Testing the textbook uncertainty estimate for a Mie (6, 4) potential in three dimensions

A particle in three dimensions has H = −∇² + V with V = 36/r⁶ − 54/r⁴ (ħ²/2m = 1). E₀ is its lowest energy. The kinetic energy here is at least (9/4)/⟨r²⟩. Let C be the minimum over s > 0 of F = 9/(4s²) + V(s). Prove or refute the claim E₀ ≥ C.

Bounds are rounded outwards (lower ones down, upper ones up). Gaps and percentages come from the rounded numbers as printed.

The ground state has no node, so work among radial states. Here ∇²ψ = ψ″ + 2ψ′/r, with weight r².

Jensen's inequality would settle it if V were convex in r², but −54/r⁴ is concave in it. Here F = 9/(4s²) − 54/s⁴ + 36/s⁶, and
  s⁶(F + 79/5) = 79s⁶/5 + 9s⁴/4 − 54s² + 36 = (s² − 1)²(79s²/5 + 59/5) + (441/20)(s² − 22/21)² ≥ 0
while F(1) = 9/4 − 54 + 36 = −63/4 = −15.75. So C is at most that, and at least −79/5 = −15.8.

For real W(r), integrating ‖ψ′ + Wψ‖² by parts gives H = A†A + U, with A = d/dr + W and U = V + div W − W², where div W = W′ + 2W/r (it is enough to treat ψ that vanish near r = 0). As A†A ≥ 0, E₀ ≥ inf U, and a number lies under U if the difference can be written with no negative term. With W = b/r + a/r², U = (b − b²)/r² − 2ab/r³ − (a² + 54)/r⁴ + 36/r⁶, and inf U is largest near a = −12.4 and b = 11.6. For W = 12/r − 13/r²,
  div W = 12/r² and W² = 144/r² − 312/r³ + 169/r⁴
  U = −132/r² + 312/r³ − 223/r⁴ + 36/r⁶
  r⁶(U + 15/2) = 15r⁶/2 − 132r⁴ + 312r³ − 223r² + 36 = (r − 9/10)²[(r − 11/6)²(15r²/2 + 41r + 227/20) + 73r/900 + 85/288] + 4(r − 11/10)² + 401r/20000 + 329/16000 ≥ 0
so E₀ ≥ −15/2 = −7.5. That exceeds C, so the claim is true here.

Upper bound. The mean energy of any trial state is at least E₀. Take ψ = φ = r^(23/2) e^(−10r), so that ψ′/φ = 23/(2r) − 10. Averaging over the normalized φ², ⟨rⁿ⁺¹⟩/⟨rⁿ⟩ = (n + 26)/20, so ⟨1/r⁶⟩ = 8000/15939, ⟨1/r⁴⟩ = 400/759, ⟨1/r²⟩ = 2/3 and ⟨1/r⟩ = 4/5. Then
  kinetic = ⟨100 − 230/r + 529/(4r²)⟩ = 100 − 184 + 529/6 = 25/6
  potential = ⟨−54/r⁴ + 36/r⁶⟩ = −7200/253 + 32000/1771 = −800/77
and E₀ ≤ 25/6 − 800/77 = −2875/462 < −6.22.

So −7.50 ≤ E₀ ≤ −6.22, a gap of 19% of the binding energy. Numerically (uncertified) E₀ ≈ −6.760. On the same scale the lower bound misses it by 11%, and the upper by 8.0%. C ≈ −15.774 lies below the numerical E₀ by 133% of that scale.